# Finding the square that refutes an approximate density matrix: 3 electrons in 3 orbitals of the cyclohexadienyl radical with its C5–H11 bond stretched to 1.50 Å

The cyclohexadienyl radical (C₆H₇, SMILES C1=C[CH]C=CC1, with its heavy atoms numbered from the left), with its C5–H11 bond stretched from 1.08 to 1.50 Å. We keep 3 electrons in 3 localized ROHF/6-31G orbitals of the doublet, and freeze the other 40. Filled in the mean field: 1 = σ(C5–H11). Half filled: 2 = p(C1) − p(C3) + p(C5). Empty: 3 = σ*(C5–H11).

H = Σ h_pq E_pq + ½ Σ (pq|rs) (E_pq E_rs − δ_qr E_ps), where E_pq = a†_p↑ a_q↑ + a†_p↓ a_q↓. It is defined by these rounded integrals, in units of 10 millihartree, with h_pq = h_qp and (pq|rs) = (qp|rs) = (rs|pq). Any others are zero.
h11 = −129, h22 = −67, h33 = −82, h13 = −5
(11|11) = 56, (11|22) = 21, (11|33) = 55, (22|22) = 34, (22|33) = 22, (33|33) = 59
(12|12) = 1, (13|13) = 16, (23|23) = 1
(22|13) = 5, (33|13) = 1
(12|23) = 1

Proved bounds are rounded outwards. Means, estimates and other approximate numbers below are rounded one at a time, so a list of them can miss its exact total in the last digit, and one that shows as zero may just be small.

Several common approximations to the lowest energy E of 3 electrons aren't the energy of any state, so they can fall below E. When one does, its one- and two-electron density matrices must give a negative mean to some operator that is really nonnegative. The aim is to find a simple one, a square |A|² = A†A, since the same squares are what a rigorous lower bound would need.

## A trial state

H is small enough to diagonalize numerically, so we use the ground state and its energy to choose a short trial state, allowing up to six configurations and 20 determinants in all. For an upper bound, mix these configurations, where |2↑0⟩ means a†_1↑ a†_1↓ a†_2↑ acting on the vacuum, and so on:
φ1 = |2↑0⟩
φ2 = |0↑2⟩
φ3 = |↑↓↑⟩ − |↓↑↑⟩
The determinant |2↑0⟩ has the energy −2·129 − 67 + 56 + 2·21 − 1 = −228. By the Slater–Condon rules, the lower triangle of ⟨φi|H + 228|φj⟩ is
φ1: 0
φ2: 16, 99
φ3: 2, −2, 81
Take ψ = 50 φ1 − 8 φ2 − φ3. Then ⟨ψ|H + 228|ψ⟩ = −6615 and ⟨ψ|ψ⟩ = 2566, so E ≤ −228 − 6615/2566 ≤ −230.57.

## Three approximations

For each excited configuration φk, let v be its matrix element with φ1, d its diagonal element in the matrix above, and s = ⟨φk|φk⟩. Second-order (Epstein–Nesbet) perturbation theory gives it the amplitude −v/d and lowers the energy by v²/d. Treating the excitations as independent solves each 2 × 2 problem with φ1 exactly, which lowers the energy by √((d/2s)² + v²/s) − d/2s. The coupled electron pair approximation CEPA(0) keeps the couplings between the excitations, and solves Σ_l K_kl t_l = −v_k, with K the excited configurations' block of the matrix above. Each excitation then lowers the energy by −v t. We confine all three methods to these configurations, which we picked from the single and double excitations of φ1 in the ground state.

| configuration | v | d | s | second order | independent | CEPA(0) t | −v t |
| --- | --- | --- | --- | --- | --- | --- | --- |
| φ2 | 16 | 99 | 1 | 2.586 | 2.522 | −0.1622 | 2.595 |
| φ3 | 2 | 81 | 2 | 0.049 | 0.049 | −0.0287 | 0.057 |

The energies are about −230.64 from second-order perturbation theory, −230.57 from independent excitations and −230.65 from CEPA(0). Diagonalizing gives E ≈ −230.59 (computed, not proved), so two of them are too low. Consider CEPA(0).

## Its density matrices

The linear equations make ⟨u|H − E₁|u⟩ stationary, for u = φ1 + Σ t φ and E₁ the energy of φ1, and its value is then Σ v t. So the method's energy is Σ w ⟨u|H|u⟩ for these unnormalized vectors u and weights w, with the amplitudes rounded:
u1 = φ1 − 0.162 φ2 − 0.029 φ3, with w = 1
u2 = φ1, with w = −0.027926
The last weight makes Σ w ⟨u|u⟩ = 1. With these rounded amplitudes, taking the means of all one- and two-electron operators by the same rule gives the energy −230.65 and the occupations (1.946, 1.000, 0.054), after rounding. Only φ1 has a negative weight. So a square can be negative only if it is smaller on u1 than on φ1, for their lengths.

## The search

Let P_pp = a_p↓ a_p↑ and P_pq = a_q↓ a_p↑ + a_p↓ a_q↑ remove singlet pairs, let R_pq = (√2 a_q↑ a_p↑, a_q↓ a_p↑ + a_q↑ a_p↓, √2 a_q↓ a_p↓) remove a triplet pair, and let S_pq = ½ a_p† σ a_q, with σ the Pauli matrices. Write P12 for P_pq with p = 1 and q = 2, and so on, and sum a vector's square over its components. Squares of the P and R make up the D condition, those of their adjoints the Q condition, and those of the E and S the G condition. In each of the six types P, R, P†, R†, E and S, start from an operator A that annihilates φ1, and an operator B that takes φ1, or another configuration, to the same place as A takes an excited configuration. The mean of |A + cB|² is least at c = −⟨A†B⟩/⟨B†B⟩, where it is ⟨A†A⟩ − ⟨A†B⟩²/⟨B†B⟩. To find such pairs, compute these means for every A that annihilates φ1 and every B of its type that doesn't, apart from the E_pp and S_pp.

Of the twelve pairs with |⟨A†B⟩| > 0.02 and ⟨B†B⟩ > 0.1, the table has the eight with the largest ⟨A†B⟩²/⟨B†B⟩, taking at most two of each type.

| A | B | ⟨A†A⟩ | ⟨A†B⟩ | ⟨B†B⟩ | least mean |
| --- | --- | --- | --- | --- | --- |
| P23 | P12 | 0.0271 | −0.0384 | 0.9754 | 0.0256 |
| P33 | P11 | 0.0262 | −0.1620 | 0.9721 | −0.0008 |
| R23 | R12 | 0.0813 | −0.0870 | 2.9162 | 0.0787 |
| P11† | P33† | 0.0262 | −0.1620 | 0.9721 | −0.0008 |
| P12† | P23† | 0.0296 | −0.0627 | 0.9729 | 0.0256 |
| E12 | E32 | 0.0296 | −0.0627 | 0.9729 | 0.0256 |
| E13 | E31 | 0.05333 | −0.32400 | 1.94499 | −0.0006 |
| S13 | S31 | 0.0400 | 0.2430 | 1.4587 | −0.0005 |

An operator can take part in several excitations, and then it needs a partner for each. So in each type, take up to ten operators from the leading pairs, and try every set of two to four of them that has an A and a B and is connected by means above 0.02 in size. The best set is the one whose matrix of means ⟨X†Y⟩ has the lowest eigenvalue, after a penalty for each extra operator. Of the 14 sets tried, the best in each type has only two operators.

## A negative square

Among the best sets of each type, the most negative eigenvalue is about −0.0007, and comes from removing a singlet pair. Rounding its eigenvector gives the square
|P33 + 0.17 P11|²
Its matrix elements ⟨u|·|u⟩ in u1 and u2 are about 0.000064 and 0.028900. With their weights these add up to about −0.00074, and exact arithmetic confirms that the sum is negative. In ψ, which is a real state, the same square has the mean 0.00010.

## Result

So it is proved that no state, pure or mixed, has these density matrices: they break the D condition. The lowest eigenvalues of the whole D, Q and G matrices, in these operators, are about −0.0008, −0.0008 and −0.0015. Imposing all three conditions and minimizing gives a lower bound of about −230.63 (computed, not proved), which rules out the approximate energy too, by 0.02.

# The same method for 3 electrons in 3 orbitals of the cyclohexadienyl radical with its C5–H11 bond stretched to 2.55 Å

The cyclohexadienyl radical (C₆H₇, SMILES C1=C[CH]C=CC1, with its heavy atoms numbered from the left), with its C5–H11 bond stretched from 1.08 to 2.55 Å. We keep 3 electrons in 3 localized ROHF/6-31G orbitals of the doublet, and freeze the other 40. Filled in the mean field: 1 = σ(C5–H11). Half filled: 2 = p(C1) − p(C3) + p(C5). Empty: 3 = σ*(C5–H11).

H = Σ h_pq E_pq + ½ Σ (pq|rs) (E_pq E_rs − δ_qr E_ps), where E_pq = a†_p↑ a_q↑ + a†_p↓ a_q↓. It is defined by these rounded integrals, in units of 10 millihartree, with h_pq = h_qp and (pq|rs) = (qp|rs) = (rs|pq). Any others are zero.
h11 = −91, h22 = −63, h33 = −78, h13 = −3
(11|11) = 41, (11|22) = 18, (11|33) = 42, (22|22) = 34, (22|33) = 21, (33|33) = 47
(13|13) = 17
(11|13) = −2, (22|13) = 6, (33|13) = 4

Several common approximations to the lowest energy E of 3 electrons aren't the energy of any state, so they can fall below E.

## A trial state

H is small enough to diagonalize numerically, so we use the ground state and its energy to choose a short trial state, allowing up to six configurations and 20 determinants in all. For an upper bound, mix these configurations, where |2↑0⟩ means a†_1↑ a†_1↓ a†_2↑ acting on the vacuum, and so on:
φ1 = |2↑0⟩
φ2 = |0↑2⟩
φ3 = |↑↑↓⟩ − |↓↑↑⟩
The determinant |2↑0⟩ has the energy −2·91 − 63 + 41 + 2·18 = −168. By the Slater–Condon rules, the lower triangle of ⟨φi|H + 168|φj⟩ is
φ1: 0
φ2: 17, 38
φ3: −2, −14, 68
Take ψ = 20 φ1 − 8 φ2 − φ3. Then ⟨ψ|H + 168|ψ⟩ = −3084 and ⟨ψ|ψ⟩ = 466, so E ≤ −168 − 3084/466 ≤ −174.61.

## Three approximations

| configuration | v | d | s | second order | independent | CEPA(0) t | −v t |
| --- | --- | --- | --- | --- | --- | --- | --- |
| φ2 | 17 | 38 | 1 | 7.605 | 6.495 | −0.47236 | 8.030 |
| φ3 | −2 | 68 | 2 | 0.059 | 0.059 | −0.068 | −0.136 |

The energies are about −175.66 from second-order perturbation theory, −174.55 from independent excitations and −175.89 from CEPA(0). Diagonalizing gives E ≈ −174.62 (computed, not proved), so two of them are too low. Consider CEPA(0).

## Its density matrices

The linear equations make ⟨u|H − E₁|u⟩ stationary, for u = φ1 + Σ t φ and E₁ the energy of φ1, and its value is then Σ v t. So the method's energy is Σ w ⟨u|H|u⟩ for these unnormalized vectors u and weights w, with the amplitudes rounded:
u1 = φ1 − 0.472 φ2 − 0.068 φ3, with w = 1
u2 = φ1, with w = −0.232032
With these rounded amplitudes, taking the means of all one- and two-electron operators by the same rule gives the energy −175.89 and the occupations (1.545, 1.000, 0.455), after rounding. Only φ1 has a negative weight. So a square can be negative only if it is smaller on u1 than on φ1, for their lengths.

## The search

Of the 14 pairs with |⟨A†B⟩| > 0.02 and ⟨B†B⟩ > 0.1, the table has the eight with the largest ⟨A†B⟩²/⟨B†B⟩, taking at most two of each type.

| A | B | ⟨A†A⟩ | ⟨A†B⟩ | ⟨B†B⟩ | least mean |
| --- | --- | --- | --- | --- | --- |
| P13 | P11 | 0.0185 | 0.1360 | 0.7680 | −0.0056 |
| P33 | P11 | 0.2228 | −0.4720 | 0.7680 | −0.0673 |
| R23 | R12 | 0.6822 | −0.1077 | 2.3178 | 0.6772 |
| P11† | P33† | 0.2228 | −0.4720 | 0.7680 | −0.0673 |
| P13† | P33† | 0.0185 | −0.1360 | 0.7680 | −0.0056 |
| R12† | R23† | 0.6822 | 0.1077 | 2.3178 | 0.6772 |
| E13 | E31 | 0.4641 | −0.9440 | 1.5544 | −0.1092 |
| S13 | S31 | 0.33418 | 0.70800 | 1.15195 | −0.1010 |

Of the 16 sets tried, the best in each type has only two operators.

## A negative square

Among the best sets of each type, the most negative eigenvalue is about −0.0809, and comes from moving an electron. Rounding its eigenvector gives the square
|E13 + 0.58 E31|²
Its matrix elements ⟨u|·|u⟩ in u1 and u2 are about 0.048046 and 0.672800. With their weights these add up to about −0.10807, and exact arithmetic confirms that the sum is negative. In ψ, which is a real state, the same square has the mean 0.06709.

## Result

So it is proved that no state, pure or mixed, has these density matrices: they break the G condition. The lowest eigenvalues of the whole D, Q and G matrices, in these operators, are about −0.0527, −0.0527 and −0.1029. Imposing all three conditions and minimizing gives a lower bound of about −174.62 (computed, not proved), which rules out the approximate energy too, by 1.27.

# The same method for one C–H σ bond and two C–N σ bonds of dimethylamine with the three bonds at N each 8° out of plane

Dimethylamine (C₂H₇N, SMILES CNC, with its heavy atoms numbered from the left), with the three bonds at N each 8° out of plane. Bond lengths in Å: C1–N, N–C3 1.45; C1–H5 1.10. We keep 6 electrons in 6 localized RHF/6-31G orbitals, and freeze the other 20. Filled in the mean field: 1 = σ(C1–N), 2 = σ(N–C3), 3 = σ(C1–H5). Empty: 4 = σ*(C1–N), 5 = σ*(N–C3), 6 = σ*(C1–H5). Only the repulsion integrals that round to at least 30 millihartree in size are kept, and the mean field of the others is included in h.

H = Σ h_pq E_pq + ½ Σ (pq|rs) (E_pq E_rs − δ_qr E_ps), where E_pq = a†_p↑ a_q↑ + a†_p↓ a_q↓. It is defined by these rounded integrals, in units of 10 millihartree, with h_pq = h_qp and (pq|rs) = (qp|rs) = (rs|pq). Any others are zero.
h11 = −325, h22 = −295, h33 = −259, h44 = −227, h55 = −188, h66 = −176, h12 = −15, h13 = −9, h14 = 13, h15 = −6, h23 = −1, h24 = 6, h25 = −36, h34 = −7, h36 = −24, h45 = 6, h46 = −1, h56 = −2
(11|11) = 74, (11|22) = 46, (11|33) = 39, (11|44) = 67, (11|55) = 44, (11|66) = 40, (22|22) = 74, (22|33) = 24, (22|44) = 44, (22|55) = 67, (22|66) = 25, (33|33) = 68, (33|44) = 42, (33|55) = 23, (33|66) = 63, (44|44) = 66, (44|55) = 43, (44|66) = 44, (55|55) = 66, (55|66) = 24, (66|66) = 62
(14|14) = 17, (25|25) = 17, (36|36) = 16
(11|14) = −6, (11|24) = −3, (11|25) = 12, (11|34) = 3, (11|36) = 9, (22|14) = −12, (22|15) = 3, (22|25) = 6, (22|36) = 3, (33|14) = 9, (33|25) = 3, (44|14) = −3, (44|25) = 12, (44|36) = 11, (55|14) = −12, (55|25) = 3, (55|36) = 3, (66|14) = 9, (66|25) = 3
(14|25) = −6, (14|36) = 4

Several common approximations to the lowest energy E of 6 electrons aren't the energy of any state, so they can fall below E.

## A trial state

H is small enough to diagonalize numerically, so we use the ground state and its energy to choose a short trial state, allowing up to six configurations and 20 determinants in all. For an upper bound, mix these configurations, where |↑↑2↓↓0⟩ means a†_1↑ a†_2↑ a†_3↑ a†_3↓ a†_4↓ a†_5↓ acting on the vacuum, and so on:
φ1 = |222000⟩
φ2 = |220002⟩
φ3 = |022200⟩
φ4 = |202020⟩
φ5 = |↑↑2↓↓0⟩ − |↑↓2↓↑0⟩ − |↓↑2↑↓0⟩ + |↓↓2↑↑0⟩
φ6 = |↑2↑↓0↓⟩ − |↑2↓↓0↑⟩ − |↓2↑↑0↓⟩ + |↓2↓↑0↑⟩
The determinant |222000⟩ has the energy −2·325 − 2·295 − 2·259 + 74 + 74 + 68 + 4·46 + 4·39 + 4·24 = −1106. By the Slater–Condon rules, the lower triangle of ⟨φi|H + 1106|φj⟩ is
φ1: 0
φ2: 16, 168
φ3: 17, 0, 192
φ4: 17, 0, 0, 194
φ5: 24, 0, 24, 24, 888
φ6: −16, −16, −16, 0, 0, 836
Take ψ = 200 φ1 − 18 φ2 − 16 φ3 − 17 φ4 − 4 φ5 + 3 φ6. Then ⟨ψ|H + 1106|ψ⟩ = −206218 and ⟨ψ|ψ⟩ = 40969, so E ≤ −1106 − 206218/40969 ≤ −1111.03.

## Three approximations

| configuration | v | d | s | second order | independent | CEPA(0) t | −v t |
| --- | --- | --- | --- | --- | --- | --- | --- |
| φ2 | 16 | 168 | 1 | 1.5238 | 1.5102 | −0.09374 | 1.4998 |
| φ3 | 17 | 192 | 1 | 1.5052 | 1.4936 | −0.084424 | 1.4352 |
| φ4 | 17 | 194 | 1 | 1.4897 | 1.4784 | −0.08485 | 1.4425 |
| φ5 | 24 | 888 | 4 | 0.6486 | 0.6468 | −0.02245 | 0.5388 |
| φ6 | −16 | 836 | 4 | 0.3062 | 0.3058 | 0.01573 | 0.2517 |

The energies are about −1111.47 from second-order perturbation theory, −1111.43 from independent excitations and −1111.17 from CEPA(0). Diagonalizing gives E ≈ −1111.21 (computed, not proved), so two of them are too low. Consider second-order perturbation theory.

## Its density matrices

For u = φ1 + t φk, and E₁ the energy of φ1, ⟨u|H − E₁|u⟩ is 2tv + t²d, which is −v²/d at t = −v/d. So the method's energy is Σ w ⟨u|H|u⟩ for these unnormalized vectors u and weights w, with the amplitudes rounded:
u1 = φ1 − 0.095 φ2, with w = 1
u2 = φ1 − 0.089 φ3, with w = 1
u3 = φ1 − 0.088 φ4, with w = 1
u4 = φ1 − 0.027 φ5, with w = 1
u5 = φ1 + 0.019 φ6, with w = 1
u6 = φ1, with w = −4.02905
With these rounded amplitudes, taking the means of all one- and two-electron operators by the same rule gives the energy −1111.47 and the occupations (1.980, 1.982, 1.981, 0.020, 0.018, 0.019), after rounding. Only φ1 has a negative weight. So a square can be negative only if it is smaller on the other vectors, taken together, than on φ1, for their lengths.

## The search

Of the 32 pairs with |⟨A†B⟩| > 0.02 and ⟨B†B⟩ > 0.1, the table has the eight with the largest ⟨A†B⟩²/⟨B†B⟩, taking at most two of each type.

| A | B | ⟨A†A⟩ | ⟨A†B⟩ | ⟨B†B⟩ | least mean |
| --- | --- | --- | --- | --- | --- |
| P44 | P11 | 0.0079 | −0.0890 | 0.9877 | −0.0001 |
| P66 | P33 | 0.0090 | −0.0950 | 0.9895 | −0.0001 |
| P11† | P44† | 0.0079 | −0.0890 | 0.9877 | −0.0001 |
| P33† | P66† | 0.0090 | −0.0950 | 0.9895 | −0.0001 |
| E14 | E41 | 0.0246 | −0.1780 | 1.9842 | 0.0086 |
| E36 | E63 | 0.0209 | −0.1900 | 1.9820 | 0.0027 |
| S14 | S41 | 0.0119 | 0.1335 | 1.4816 | −0.0001 |
| S36 | S63 | 0.01354 | 0.14250 | 1.48430 | −0.0001 |

Of the 48 sets tried, here is the best in each type, unless it has only two operators, with the lower triangle of its matrix of means.

For moving an electron:
E14: 0.0246
E25: 0.0000, 0.0213
E41: −0.1780, 0.1080, 1.9842
E52: 0.1080, −0.1760, 0.0000, 1.9845
Before rounding, its lowest eigenvalue is about −0.0177.

## A negative square

Among the best sets of each type, the most negative eigenvalue is about −0.0177, and comes from moving an electron. Rounding its eigenvector gives the square
|−0.93 E14 + E25 − 0.14 E41 + 0.14 E52|²
Its matrix elements ⟨u|·|u⟩ in u1, u2, u3, u4, u5 and u6 are about 0.079108, 0.046061, 0.044912, 0.031142, 0.081011 and 0.078400. With their weights these add up to about −0.03364, and exact arithmetic confirms that the sum is negative. In ψ, which is a real state, the same square has the mean 0.00526.

## Result

So it is proved that no state, pure or mixed, has these density matrices: they break the G condition. The lowest eigenvalues of the whole D, Q and G matrices, in these operators, are about −0.0001, −0.0001 and −0.0255. Imposing all three conditions and minimizing gives a lower bound of about −1111.25 (computed, not proved), which rules out the approximate energy too, by 0.22.

# The same method for one C–H σ bond and two C–N σ bonds of dimethylamine with the three bonds at N each 24° out of plane

Dimethylamine (C₂H₇N, SMILES CNC, with its heavy atoms numbered from the left), with the three bonds at N each 24° out of plane. Bond lengths in Å: C1–N, N–C3 1.45; C1–H5 1.10. We keep 6 electrons in 6 localized RHF/6-31G orbitals, and freeze the other 20. Filled in the mean field: 1 = σ(C1–N), 2 = σ(N–C3), 3 = σ(C1–H5). Empty: 4 = σ*(C1–N), 5 = σ*(N–C3), 6 = σ*(C1–H5). Only the repulsion integrals that round to at least 30 millihartree in size are kept, and the mean field of the others is included in h.

H = Σ h_pq E_pq + ½ Σ (pq|rs) (E_pq E_rs − δ_qr E_ps), where E_pq = a†_p↑ a_q↑ + a†_p↓ a_q↓. It is defined by these rounded integrals, in units of 10 millihartree, with h_pq = h_qp and (pq|rs) = (qp|rs) = (rs|pq). Any others are zero.
h11 = −327, h22 = −300, h33 = −265, h44 = −229, h55 = −195, h66 = −180, h12 = −22, h13 = −10, h14 = 11, h15 = −6, h16 = −5, h23 = −3, h24 = 6, h25 = −29, h34 = −7, h36 = −25, h45 = 3, h46 = −2, h56 = −3
(11|11) = 73, (11|22) = 47, (11|33) = 39, (11|44) = 66, (11|55) = 45, (11|66) = 41, (22|22) = 73, (22|33) = 26, (22|44) = 45, (22|55) = 66, (22|66) = 26, (33|33) = 68, (33|44) = 42, (33|55) = 25, (33|66) = 63, (44|44) = 65, (44|55) = 44, (44|66) = 43, (55|55) = 65, (55|66) = 25, (66|66) = 63
(14|14) = 17, (25|25) = 17, (36|36) = 16
(11|12) = 3, (11|14) = −5, (11|24) = −3, (11|25) = 12, (11|34) = 3, (11|36) = 9, (22|12) = 3, (22|14) = −12, (22|15) = 3, (22|25) = 5, (22|36) = 3, (33|14) = 9, (33|16) = 3, (44|14) = −3, (44|25) = 12, (44|36) = 10, (55|14) = −12, (55|25) = 3, (55|36) = 3, (66|14) = 9, (66|25) = 3
(14|25) = −6, (14|36) = 4

Several common approximations to the lowest energy E of 6 electrons aren't the energy of any state, so they can fall below E.

## A trial state

H is small enough to diagonalize numerically, so we use the ground state and its energy to choose a short trial state, allowing up to six configurations and 20 determinants in all. For an upper bound, mix these configurations, where |↑↑2↓↓0⟩ means a†_1↑ a†_2↑ a†_3↑ a†_3↓ a†_4↓ a†_5↓ acting on the vacuum, and so on:
φ1 = |222000⟩
φ2 = |202020⟩
φ3 = |022200⟩
φ4 = |220002⟩
φ5 = |↑↑2↓↓0⟩ − |↑↓2↓↑0⟩ − |↓↑2↑↓0⟩ + |↓↓2↑↑0⟩
φ6 = |↑2↑↓0↓⟩ − |↑2↓↓0↑⟩ − |↓2↑↑0↓⟩ + |↓2↓↑0↑⟩
The determinant |222000⟩ has the energy −2·327 − 2·300 − 2·265 + 73 + 73 + 68 + 4·47 + 4·39 + 4·26 = −1122. By the Slater–Condon rules, the lower triangle of ⟨φi|H + 1122|φj⟩ is
φ1: 0
φ2: 17, 190
φ3: 17, 0, 192
φ4: 16, 0, 0, 173
φ5: 24, 24, 24, 0, 880
φ6: −16, 0, −16, −16, 0, 836
Take ψ = 200 φ1 − 17 φ2 − 16 φ3 − 18 φ4 − 4 φ5 + 3 φ6. Then ⟨ψ|H + 1122|ψ⟩ = −205882 and ⟨ψ|ψ⟩ = 40969, so E ≤ −1122 − 205882/40969 ≤ −1127.02.

## Three approximations

| configuration | v | d | s | second order | independent | CEPA(0) t | −v t |
| --- | --- | --- | --- | --- | --- | --- | --- |
| φ2 | 17 | 190 | 1 | 1.521 | 1.509 | −0.08662 | 1.473 |
| φ3 | 17 | 192 | 1 | 1.505 | 1.494 | −0.0844 | 1.435 |
| φ4 | 16 | 173 | 1 | 1.480 | 1.467 | −0.091 | 1.456 |
| φ5 | 24 | 880 | 4 | 0.655 | 0.653 | −0.02261 | 0.543 |
| φ6 | −16 | 836 | 4 | 0.306 | 0.306 | 0.0158 | 0.253 |

The energies are about −1127.47 from second-order perturbation theory, −1127.43 from independent excitations and −1127.16 from CEPA(0). Diagonalizing gives E ≈ −1127.26 (computed, not proved), so two of them are too low. Consider second-order perturbation theory.

## Its density matrices

For u = φ1 + t φk, and E₁ the energy of φ1, ⟨u|H − E₁|u⟩ is 2tv + t²d, which is −v²/d at t = −v/d. So the method's energy is Σ w ⟨u|H|u⟩ for these unnormalized vectors u and weights w, with the amplitudes rounded:
u1 = φ1 − 0.089 φ2, with w = 1
u2 = φ1 − 0.089 φ3, with w = 1
u3 = φ1 − 0.092 φ4, with w = 1
u4 = φ1 − 0.027 φ5, with w = 1
u5 = φ1 + 0.019 φ6, with w = 1
u6 = φ1, with w = −4.028666
With these rounded amplitudes, taking the means of all one- and two-electron operators by the same rule gives the energy −1127.47 and the occupations (1.980, 1.981, 1.982, 0.020, 0.019, 0.018), after rounding. Only φ1 has a negative weight. So a square can be negative only if it is smaller on the other vectors, taken together, than on φ1, for their lengths.

## The search

Of the 32 pairs with |⟨A†B⟩| > 0.02 and ⟨B†B⟩ > 0.1, the table has the eight with the largest ⟨A†B⟩²/⟨B†B⟩, taking at most two of each type.

| A | B | ⟨A†A⟩ | ⟨A†B⟩ | ⟨B†B⟩ | least mean |
| --- | --- | --- | --- | --- | --- |
| P44 | P11 | 0.0079 | −0.0890 | 0.9877 | −0.0001 |
| P66 | P33 | 0.00846 | −0.09200 | 0.99009 | −0.0001 |
| P11† | P44† | 0.0079 | −0.0890 | 0.9877 | −0.0001 |
| P33† | P66† | 0.00846 | −0.09200 | 0.99009 | −0.0001 |
| E14 | E41 | 0.0246 | −0.1780 | 1.9842 | 0.0086 |
| E36 | E63 | 0.0198 | −0.1840 | 1.9831 | 0.0027 |
| S14 | S41 | 0.0119 | 0.1335 | 1.4816 | −0.0001 |
| S36 | S63 | 0.0127 | 0.1380 | 1.4851 | −0.0001 |

Of the 48 sets tried, here is the best in each type, unless it has only two operators, with the lower triangle of its matrix of means.

For moving an electron:
E14: 0.0246
E25: 0.0000, 0.0217
E41: −0.1780, 0.1080, 1.9842
E52: 0.1080, −0.1780, 0.0000, 1.9842
Before rounding, its lowest eigenvalue is about −0.0178.

## A negative square

Among the best sets of each type, the most negative eigenvalue is about −0.0178, and comes from moving an electron. Rounding its eigenvector gives the square
|−0.93 E14 + E25 − 0.14 E41 + 0.14 E52|²
Its matrix elements ⟨u|·|u⟩ in u1, u2, u3, u4, u5 and u6 are about 0.044713, 0.046061, 0.079064, 0.031142, 0.081011 and 0.078400. With their weights these add up to about −0.03386, and exact arithmetic confirms that the sum is negative. In ψ, which is a real state, the same square has the mean 0.00526.

## Result

So it is proved that no state, pure or mixed, has these density matrices: they break the G condition. The lowest eigenvalues of the whole D, Q and G matrices, in these operators, are about −0.0001, −0.0001 and −0.0255. Imposing all three conditions and minimizing gives a lower bound of about −1127.31 (computed, not proved), which rules out the approximate energy too, by 0.16.

# The same method for one C–H σ bond and two C–N σ bonds of dimethylamine with the three bonds at N each 40° out of plane

Dimethylamine (C₂H₇N, SMILES CNC, with its heavy atoms numbered from the left), with the three bonds at N each 40° out of plane. Bond lengths in Å: C1–N, N–C3 1.45; C1–H5 1.10. We keep 6 electrons in 6 localized RHF/6-31G orbitals, and freeze the other 20. Filled in the mean field: 1 = σ(C1–N), 2 = σ(N–C3), 3 = σ(C1–H5). Empty: 4 = σ*(C1–N), 5 = σ*(N–C3), 6 = σ*(C1–H5). Only the repulsion integrals that round to at least 30 millihartree in size are kept, and the mean field of the others is included in h.

H = Σ h_pq E_pq + ½ Σ (pq|rs) (E_pq E_rs − δ_qr E_ps), where E_pq = a†_p↑ a_q↑ + a†_p↓ a_q↓. It is defined by these rounded integrals, in units of 10 millihartree, with h_pq = h_qp and (pq|rs) = (qp|rs) = (rs|pq). Any others are zero.
h11 = −325, h22 = −304, h33 = −274, h44 = −234, h55 = −205, h66 = −185, h12 = −26, h13 = −9, h14 = 6, h16 = −6, h23 = −6, h25 = −25, h34 = −12, h36 = −25, h45 = −1, h46 = −4, h56 = −2
(11|11) = 72, (11|22) = 49, (11|33) = 39, (11|44) = 65, (11|55) = 47, (11|66) = 40, (22|22) = 72, (22|33) = 28, (22|44) = 47, (22|55) = 65, (22|66) = 28, (33|33) = 70, (33|44) = 42, (33|55) = 27, (33|66) = 64, (44|44) = 64, (44|55) = 45, (44|66) = 43, (55|55) = 64, (55|66) = 28, (66|66) = 64
(12|12) = 3, (14|14) = 17, (25|25) = 17, (36|36) = 16
(11|12) = 3, (11|14) = −4, (11|25) = 11, (11|34) = 3, (11|36) = 9, (22|12) = 3, (22|14) = −11, (22|25) = 4, (22|34) = 3, (22|36) = 3, (33|14) = 10, (33|16) = 3, (44|25) = 11, (44|36) = 10, (55|14) = −11, (55|36) = 3, (66|14) = 9
(14|25) = −7, (14|36) = 4

Several common approximations to the lowest energy E of 6 electrons aren't the energy of any state, so they can fall below E.

## A trial state

H is small enough to diagonalize numerically, so we use the ground state and its energy to choose a short trial state, allowing up to six configurations and 20 determinants in all. For an upper bound, mix these configurations, where |↑↑2↓↓0⟩ means a†_1↑ a†_2↑ a†_3↑ a†_3↓ a†_4↓ a†_5↓ acting on the vacuum, and so on:
φ1 = |222000⟩
φ2 = |202020⟩
φ3 = |022200⟩
φ4 = |220002⟩
φ5 = |↑↑2↓↓0⟩ − |↑↓2↓↑0⟩ − |↓↑2↑↓0⟩ + |↓↓2↑↑0⟩
φ6 = |↑2↑↓0↓⟩ − |↑2↓↓0↑⟩ − |↓2↑↑0↓⟩ + |↓2↓↑0↑⟩
The determinant |222000⟩ has the energy −2·325 − 2·304 − 2·274 + 72 + 72 + 70 + 4·49 + 4·39 + 4·28 − 2·3 = −1134. By the Slater–Condon rules, the lower triangle of ⟨φi|H + 1134|φj⟩ is
φ1: 0
φ2: 17, 184
φ3: 17, 0, 184
φ4: 16, 0, 0, 176
φ5: 28, 28, 28, 0, 842
φ6: −16, 0, −16, −16, 0, 828
Take ψ = 200 φ1 − 17 φ2 − 17 φ3 − 17 φ4 − 5 φ5 + 3 φ6. Then ⟨ψ|H + 1134|ψ⟩ = −216698 and ⟨ψ|ψ⟩ = 41003, so E ≤ −1134 − 216698/41003 ≤ −1139.28.

## Three approximations

| configuration | v | d | s | second order | independent | CEPA(0) t | −v t |
| --- | --- | --- | --- | --- | --- | --- | --- |
| φ2 | 17 | 184 | 1 | 1.571 | 1.557 | −0.08822 | 1.500 |
| φ3 | 17 | 184 | 1 | 1.571 | 1.557 | −0.0868 | 1.476 |
| φ4 | 16 | 176 | 1 | 1.455 | 1.443 | −0.08946 | 1.431 |
| φ5 | 28 | 842 | 4 | 0.931 | 0.927 | −0.02743 | 0.768 |
| φ6 | −16 | 828 | 4 | 0.309 | 0.309 | 0.01592 | 0.255 |

The energies are about −1139.84 from second-order perturbation theory, −1139.79 from independent excitations and −1139.43 from CEPA(0). Diagonalizing gives E ≈ −1139.56 (computed, not proved), so two of them are too low. Consider second-order perturbation theory.

## Its density matrices

For u = φ1 + t φk, and E₁ the energy of φ1, ⟨u|H − E₁|u⟩ is 2tv + t²d, which is −v²/d at t = −v/d. So the method's energy is Σ w ⟨u|H|u⟩ for these unnormalized vectors u and weights w, with the amplitudes rounded:
u1 = φ1 − 0.092 φ2, with w = 1
u2 = φ1 − 0.092 φ3, with w = 1
u3 = φ1 − 0.091 φ4, with w = 1
u4 = φ1 − 0.033 φ5, with w = 1
u5 = φ1 + 0.019 φ6, with w = 1
u6 = φ1, with w = −4.031009
With these rounded amplitudes, taking the means of all one- and two-electron operators by the same rule gives the energy −1139.84 and the occupations (1.977, 1.979, 1.982, 0.023, 0.021, 0.018), after rounding. Only φ1 has a negative weight. So a square can be negative only if it is smaller on the other vectors, taken together, than on φ1, for their lengths.

## The search

Of the 32 pairs with |⟨A†B⟩| > 0.02 and ⟨B†B⟩ > 0.1, the table has the eight with the largest ⟨A†B⟩²/⟨B†B⟩, taking at most two of each type.

| A | B | ⟨A†A⟩ | ⟨A†B⟩ | ⟨B†B⟩ | least mean |
| --- | --- | --- | --- | --- | --- |
| P44 | P11 | 0.0085 | −0.0920 | 0.9857 | −0.0001 |
| P55 | P22 | 0.0085 | −0.0920 | 0.9872 | −0.0001 |
| P11† | P44† | 0.0085 | −0.0920 | 0.9857 | −0.0001 |
| P22† | P55† | 0.0085 | −0.0920 | 0.9872 | −0.0001 |
| E14 | E41 | 0.02853 | −0.18400 | 1.98307 | 0.0115 |
| E25 | E52 | 0.02564 | −0.18400 | 1.98307 | 0.0086 |
| S14 | S41 | 0.0127 | 0.1380 | 1.4786 | −0.0002 |
| S25 | S52 | 0.0127 | 0.1380 | 1.4808 | −0.0002 |

Of the 48 sets tried, here is the best in each type, unless it has only two operators, with the lower triangle of its matrix of means.

For moving an electron:
E14: 0.0285
E25: 0.0000, 0.0256
E41: −0.1840, 0.1320, 1.9831
E52: 0.1320, −0.1840, 0.0000, 1.9831
Before rounding, its lowest eigenvalue is about −0.0227.

## A negative square

Among the best sets of each type, the most negative eigenvalue is about −0.0227, and comes from moving an electron. Rounding its eigenvector gives the square
|−0.94 E14 + E25 − 0.15 E41 + 0.15 E52|²
Its matrix elements ⟨u|·|u⟩ in u1, u2, u3, u4, u5 and u6 are about 0.052109, 0.053450, 0.090745, 0.029978, 0.092682 and 0.090000. With their weights these add up to about −0.04383, and exact arithmetic confirms that the sum is negative. In ψ, which is a real state, the same square has the mean 0.00529.

## Result

So it is proved that no state, pure or mixed, has these density matrices: they break the G condition. The lowest eigenvalues of the whole D, Q and G matrices, in these operators, are about −0.0001, −0.0001 and −0.0300. Imposing all three conditions and minimizing gives a lower bound of about −1139.68 (computed, not proved), which rules out the approximate energy too, by 0.16.